Boundary terms in a cluster bound for the extended Hubbard model on the checkerboard lattice at n = 1

Spin-½ electrons move on an infinite two-dimensional lattice with sites A and B in each cell. Each cell's bonds, with the far end's cell offset in brackets, are of two types:
  α (sides): A–B, A–B(1,0), B–A(0,1), A–B(1,−1), with t = 1, V = −0.5
  β (diagonals): A–A(1,0), B–B(0,1), with t = 0.5, V = −0.25
Each site has six bonds.

  H = Σ_bonds [−t T_ij + V q_i q_j] + Σ_sites (U/2) q_i²,

with T_ij = Σ_σ (c†_iσ c_jσ + h.c.) and q_i = n_i − 1. Here U = 16. There is n = 1 electron per site, and e is the ground-state energy per site.

Take the cluster A01 B01 A02 B10 A11 B11, with sites numbered 1 to 6 in that order. Sites are named by position, so B10 is site B of cell (1,0). Which equalities between the means of equivalent operators raise its lower bound on e most, once the weights of H's own terms are optimized?

Bounds are rounded outwards (lower ones down, upper ones up). Gaps and percentages come from the printed numbers.

Averaging a ground state over the lattice's symmetries keeps its energy and gives equivalent terms equal means. All sites are equivalent. So if a cluster operator h has the same total coefficient, for each type of term, as one cell of H − μ Σ q_i, then 2e = ⟨h⟩, which is at least the lowest level λ of h over all sectors of particle number and Sᶻ. Each bound has its own best μ, and a cluster's means refer to a mixture of the lowest states of h with the right density. The cluster has the bonds α 12 14 16 23 36 45 56, β 15 46. Equal weights give
  h = −(4/7)(T_12 + T_14 + T_16 + T_23 + T_36 + T_45 + T_56) − 0.5(T_15 + T_46) + (8/3)(q_1² + q_2² + q_3² + q_4² + q_5² + q_6²) − (2/7)(q_1 q_2 + q_1 q_4 + q_1 q_6 + q_2 q_3 + q_3 q_6 + q_4 q_5 + q_5 q_6) − 0.25(q_1 q_5 + q_4 q_6) − μ[(1/3)(q_1 + q_2 + q_3 + q_4 + q_5 + q_6)],
and e ≥ −0.5297 at μ ≈ 0.00. The largest sector has 400 states. Some of the means that should agree are (uncertified)
  T_12 0.526, T_14 0.382, T_16 0.406, T_23 0.516, T_45 0.645.
The optimized weights, at μ = 0, round to
  h = −1.14(T_12 + T_36)/2 − 1.28(T_14 + T_56)/2 − 1.3 T_16 − 0.14 T_23 − 0.14 T_45 − (T_15 + T_46)/2 + 13.87(q_1² + q_6²)/2 + 1.21(q_2² + q_3²)/2 + 0.92(q_4² + q_5²)/2 + 0.74(q_1 q_2 + q_3 q_6)/2 − 0.81(q_1 q_4 + q_5 q_6)/2 − 1.27 q_1 q_6 − 0.25 q_2 q_3 − 0.41 q_4 q_5 − 0.5(q_1 q_5 + q_4 q_6)/2 − 0.12(q_1 + q_6)/2 + 0.36(q_2 + q_3)/2 − 0.24(q_4 + q_5)/2.
With 0, 1, 2, … electrons the lowest levels are about 13.50, 6.53, 0.52, 0.17, −0.27, −0.56, −0.894, −0.62, −0.53, 0.27, 0.93, 6.82, 13.50. The proved minimum gives e ≥ −0.8941/2 ≥ −0.4471.

Upper bounds come from trial states. Uncorrelated sites, filled at random so as to minimize just the on-site terms, have energy 0. A Hartree–Fock state (local spins up to 0.49, hardly any net spin) gives e ≤ −0.2386. Separate strips holding 7/9 of the bonds, in matrix-product states of bond dimension 120, give e ≤ −0.2411. A gap is the distance from a lower bound to −0.2411, relative to the energy 0.2411 gained over the uncorrelated sites.

If operators F and G are equivalent in the lattice, a multiple of F − G may be added to h, and the best one forces ⟨F⟩ = ⟨G⟩. Below, operators are averaged over the permutations generated by (1 6)(2 3)(4 5). We write S_i for the spin at i, X_ij = Σ_σ (c†_iσ c_jσ + h.c.)(n_i,−σ − ½), Y_ij = Σ_σ (c†_iσ c_jσ + h.c.)(n_i,−σ − n_j,−σ)² and S_ij = ½ c†_i σ c_j + h.c. (σ being the Pauli matrices). For the five types of operator whose means disagree most, among simple ones on up to three orbitals, imposing just the most violated relation gives
  S_1·S_2 − S_2·S_3, with mean 0.083: e ≥ −0.4454;
  S_2·S_13 − S_1·S_26, with mean 0.049: e ≥ −0.4444;
  S_4·S_15 − S_1·S_46, with mean 0.045: e ≥ −0.4447;
  Y_23 − Y_12, with mean 0.030: e ≥ −0.4425;
  X_41 − X_45, with mean 0.013: e ≥ −0.4464.
Each step below makes such trials and keeps the best, reoptimizing all coefficients. An arrow is a translation, and ~ another symmetry.
step | F | G | their sites | ⟨F⟩, ⟨G⟩ before | both after | lower bound | its rise as a share of the starting gap
1 | Y_23 | Y_12 | B01 A02 ~ A01 B01 | 0.429, 0.399 | 0.398 | −0.4425 | 2.2%
2 | q_2² S_1·S_6 | q_1² S_2·S_3 | B01 A01 B11 ~ A01 B01 A02 | −0.003, −0.016 | −0.014 | −0.4391 | 1.7%
3 | Y_45 | Y_14 | B10 A11 ~ A01 B10 | 0.415, 0.396 | 0.395 | −0.4378 | 0.6%
4 | Y_16 | Y_14 | A01 B11 ~ A01 B10 | 0.407, 0.395 | 0.398 | −0.4361 | 0.8%
5 | S_2·S_13 | S_1·S_26 | B01 A01 A02 ~ A01 B01 B11 | 0.005, −0.029 | −0.016 | −0.4330 | 1.5%
6 | S_4·S_15 | S_1·S_46 | B10 A01 A11 ~ A01 B10 B11 | 0.012, −0.032 | −0.014 | −0.4303 | 1.3%
7 | q_4 S_1·S_2 | q_2 S_1·S_4 | B10 A01 B01 ~ B01 A01 B10 | 0.004, −0.004 | −0.00004 | −0.4289 | 0.7%
8 | S_4·S_5 | S_1·S_4 | B10 A11 ~ A01 B10 | −0.302, −0.390 | −0.378 | −0.4270 | 0.9%
9 | Y_45 | Y_23 | B10 A11 → B01 A02 | 0.394, 0.388 | 0.392 | −0.4253 | 0.8%

At step 2 the largest mismatch, 0.045 between S_1·S_2 and S_2·S_3, would have gained 0.0005, against 0.0034 for the one kept.

Optimizing the weights of H's terms imposes 12 relations and gives −0.4471. Whole families, with P_ij = c†_i↑ c†_i↓ c_j↓ c_j↑ + h.c. and R_kij = c†_k↑ c†_k↓ (c_i↓ c_j↑ + c_j↓ c_i↑) + h.c., add to that:
family | more relations | lower bound | share of that gap closed
+ q_k² S_i·S_j | 9 | −0.4355 | 5.6%
+ Y_ij | 4 | −0.4378 | 4.5%
+ S_k·S_ij | 9 | −0.4421 | 2.4%
+ R_kij | 9 | −0.4426 | 2.2%
+ X_ij | 9 | −0.4440 | 1.5%
+ q_i q_j² | 9 | −0.4440 | 1.5%
+ q_k S_i·S_j | 9 | −0.4440 | 1.5%
+ S_i·S_j | 4 | −0.4449 | 1.1%
+ q_k² T_ij | 9 | −0.4454 | 0.8%
+ q_i² q_j² | 4 | −0.4461 | 0.5%
+ q_k T_ij | 9 | −0.4464 | 0.3%
+ P_ij | 4 | −0.4468 | 0.1%
+ the families on up to two orbitals together | 34 | −0.4357 | 5.5%
+ the families on up to three orbitals together | 90 | −0.4171 | 15%
The first eight families' largest mismatches at the optimized weights are q_2² S_1·S_6 −0.006 against q_1² S_2·S_3 −0.018; Y_23 0.429 against Y_12 0.399; S_2·S_13 0.019 against S_1·S_26 −0.030; R_214 0.006 against R_412 −0.007; X_41 0.006 against X_45 −0.007; q_4 q_2² 0.004 against q_2 q_4² −0.004; q_4 S_1·S_2 0.003 against q_2 S_1·S_4 −0.003; S_1·S_2 −0.369 against S_2·S_3 −0.452.
The family q_k q_i q_j, with two relations, gains next to nothing alone and has no row. The last row took 17 s from a warm start, and the nine chosen relations reach 73% of its gain over their starting point.

The gap 0.1760 of the best bound splits among the terms of H by the difference of their uncertified means:
term | coefficient per site | mean in the bound | in the best trial state | part of the gap
q_i² | 8 | 0.0473 | 0.0277 | −0.1568
T_ij on α bonds | −2 | 0.4014 | 0.2322 | 0.3384
q_i q_j on α bonds | −1 | −0.0152 | −0.0066 | −0.0086
T_ij on β bonds | −0.5 | 0.0160 | 0.0095 | 0.0033
q_i q_j on β bonds | −0.25 | −0.0009 | −0.0003 | −0.0002
These approximate parts add up to 0.1761.

Result: −0.4171 ≤ e ≤ −0.2411, a gap of 73%. The lower bound comes from adding the families on up to three orbitals together, by a separate certificate that is not shown. The best mean-field energy found, −0.2386, is too high by 0.0025 to 0.1785.